A quantum dot of 14 unit cubes in two layers

Layer 1:
· A B ·
C D E ·
F G H ·

Layer 2:
· · · ·
· I J ·
K L M N

Layers are stacked along z, with x to the right and y up the page. Bound the lowest eigenvalue λ of the continuum −∇² in the union of A to N, with ψ = 0 on its surface. Then bound the probabilities of some well-occupied cubes.

Bounds, including those on probabilities, are rounded outwards (lower ones down, upper ones up). Gaps and the probabilities' ranges come from the printed bounds.

Enlarging the dot lowers λ, so the enclosing 4×3×2 box gives λ ≥ π²(1/16 + 1/9 + 1/4) ≥ 4.180. The ball of the same volume 14, with a radius just under 1.4952, lies lower too (Faber–Krahn), so λ ≥ π²/1.4952² ≥ 4.414. Along a wall-to-wall chord of length ℓ, the kinetic energy is at least π²/ℓ² per unit probability. Summed over the axis-parallel chords through a point, 1/ℓ² is 1/9 + 1/9 + 1/4 = 17/36 in D, E, G and H; 1/16 + 1/4 + 1/4 = 9/16 in L and M; 1/9 + 1/4 + 1/4 = 11/18 in F; 1/4 + 1/4 + 1/4 = 3/4 in I and J; 1/16 + 1/4 + 1 = 21/16 in K; 1/9 + 1/4 + 1 = 49/36 in A, B and C; and no less in N. So λ ≥ 17π²/36 ≥ 4.660.

A plane section, which costs at least its own lowest level (certified separately), can replace two of the chords. Each cube then pays for its section and for the chord normal to it.

normal | sections and their lower bounds | a cheapest cube | λ ≥
x | ADGIL, BEHJM 4.69; CFK 9.58; N 19.73 | L: 4.69 + π²/16 | 5.30
y | FGHKLMN 3.49; CDEIJ 4.69; AB 12.33 | G: 3.49 + π²/9 | 4.58
z | ABCDEFGH 2.72; IJKLMN 4.48 | D: 2.72 + π²/4 | 5.18

The inscribed 2×2×2 box DEGHIJLM gives λ ≤ 3π²/4 ≤ 7.403. A better trial state mixes the normalized ground states of four boxes, each extended by zero: u₁ on DEGHIJLM (2×2×2, level 7.403), u₂ on ABDEGH (2×3×1, level 13.44), u₃ on CDEFGH (3×2×1, level 13.44) and u₄ on FGHKLM (3×1×2, level 13.44). Where they overlap, (∫uᵢuⱼ, ∫∇uᵢ·∇uⱼ) is (0.486, 2.94) for u₁u₂, u₁u₃ and u₁u₄; (0.656, 7.92) for u₂u₃; (0.174, 0.812) for u₂u₄; (0.360, 2.18) for u₃u₄. These are rounded to the safe side, and ψ = 20u₁ + u₂ + u₃ + 2u₄ has ∫ψ² ≥ 487.208 and ∫|∇ψ|² ≤ 3540.048, so λ ≤ 7.266.

Hersch's method gives each shared face its own number p, and adds p∫ψ² over that face to the energy on one side and −p∫ψ² on the other, which changes nothing in total. Each cube then separates into intervals with these Robin coefficients at their ends (∞ at walls), and λ is at least the lowest cube's level. The table gives each interval's two coefficients and its ground state, with rounded constants and coordinates measured within the cube, and adds up the exact levels, each rounded down.

cube | x ends: ground state | y | z | level ≥
A | (∞, 0.4): sin(1.79x) | (−2.6, ∞): sinh(2.57(1−y)) | (∞, ∞): sin(πz) | 3.20 − 6.61 + 9.86 = 6.45
B | (−0.4, ∞): sin(1.26(1−x)) | (−2.3, ∞): sinh(2.25(1−y)) | (∞, ∞): sin(πz) | 1.59 − 5.06 + 9.86 = 6.39
C | (∞, −2.2): sinh(2.14x) | (−0.6, ∞): sin(1.05(1−y)) | (∞, ∞): sin(πz) | −4.58 + 1.10 + 9.86 = 6.38
D | (2.2, 0.2): sin(1.22x + 0.51) | (0, 2.6): cos(1.15y) | (∞, 0.6): sin(1.88z) | 1.49 + 1.33 + 3.53 = 6.35
E | (−0.2, ∞): sin(1.43(1−x)) | (0, 2.3): cos(1.12y) | (∞, 0.3): sin(1.74z) | 2.05 + 1.25 + 3.03 = 6.33
F | (∞, −1.3): sinh(0.978x) | (∞, 0.6): sin(1.88y) | (∞, 0.9): sin(1.99z) | −0.96 + 3.53 + 3.97 = 6.54
G | (1.3, 0.3): cos(1.12x − 0.86) | (∞, 0): sin(πy/2) | (∞, 0.1): sin(1.63z) | 1.25 + 2.46 + 2.66 = 6.37
H | (−0.3, ∞): sin(1.35(1−x)) | (∞, 0): sin(πy/2) | (∞, −0.2): sin(1.43z) | 1.82 + 2.46 + 2.05 = 6.33
I | (∞, 0.3): sin(1.74x) | (−0.1, ∞): sin(1.50(1−y)) | (−0.6, ∞): sin(1.05(1−z)) | 3.03 + 2.26 + 1.10 = 6.39
J | (−0.3, ∞): sin(1.35(1−x)) | (0.1, ∞): sin(1.63(1−y)) | (−0.3, ∞): sin(1.35(1−z)) | 1.82 + 2.66 + 1.82 = 6.30
K | (∞, −2): sinh(1.92x) | (∞, ∞): sin(πy) | (−0.9, ∞): sin(0.542(1−z)) | −3.67 + 9.86 + 0.29 = 6.48
L | (2, 0.2): sin(1.20x + 0.54) | (∞, 0.1): sin(1.63y) | (−0.1, ∞): sin(1.50(1−z)) | 1.43 + 2.66 + 2.26 = 6.35
M | (−0.2, 3.6): sin(1.09(1−x) + 0.30) | (∞, −0.1): sin(1.50y) | (0.2, ∞): sin(1.69(1−z)) | 1.19 + 2.26 + 2.85 = 6.30
N | (−3.6, ∞): sinh(3.59(1−x)) | (∞, ∞): sin(πy) | (∞, ∞): sin(πz) | −12.93 + 9.86 + 9.86 = 6.79

Hence λ ≥ 6.30, set by J and M, which beats the planes' 5.30. Subdividing tightens this. Each row below uses the optimal p on its grid for the lower bound, and Rayleigh–Ritz with piecewise triquadratic functions for the upper one. Graded parts grow as 1:3:5 from both ends.

parts per side | numbers p | functions | lower | upper | gap/upper | time
1 | 21 | 45 | 6.36 | 6.83 | 6.9% | 8 ms
2 equal | 252 | 595 | 6.48 | 6.73 | 3.7% | 40 ms
4 equal | 2352 | 5895 | 6.58 | 6.70 | 1.8% | 0.5 s
4 graded | 2352 | 5895 | 6.614 | 6.692 | 1.2% | 0.5 s
6 graded | 8316 | 21275 | 6.647 | 6.687 | 0.60% | 6.2 s

Add a potential ±v where the ground state has probability P. As a trial state it gives λ(±v) ≤ λ ± vP, so with λ ≤ 6.687, Hersch's lower bounds on λ(+v) and λ(−v) confine P.

place | v | λ(+v) ≥ | λ(−v) ≥ | proved range of P | best trial state
D | 2 | 6.918 | 6.214 | 11.5% to 23.7% | 17.0%
G | 2 | 6.877 | 6.273 | 9.5% to 20.7% | 15.0%
L | 2 | 6.839 | 6.321 | 7.6% to 18.3% | 12.8%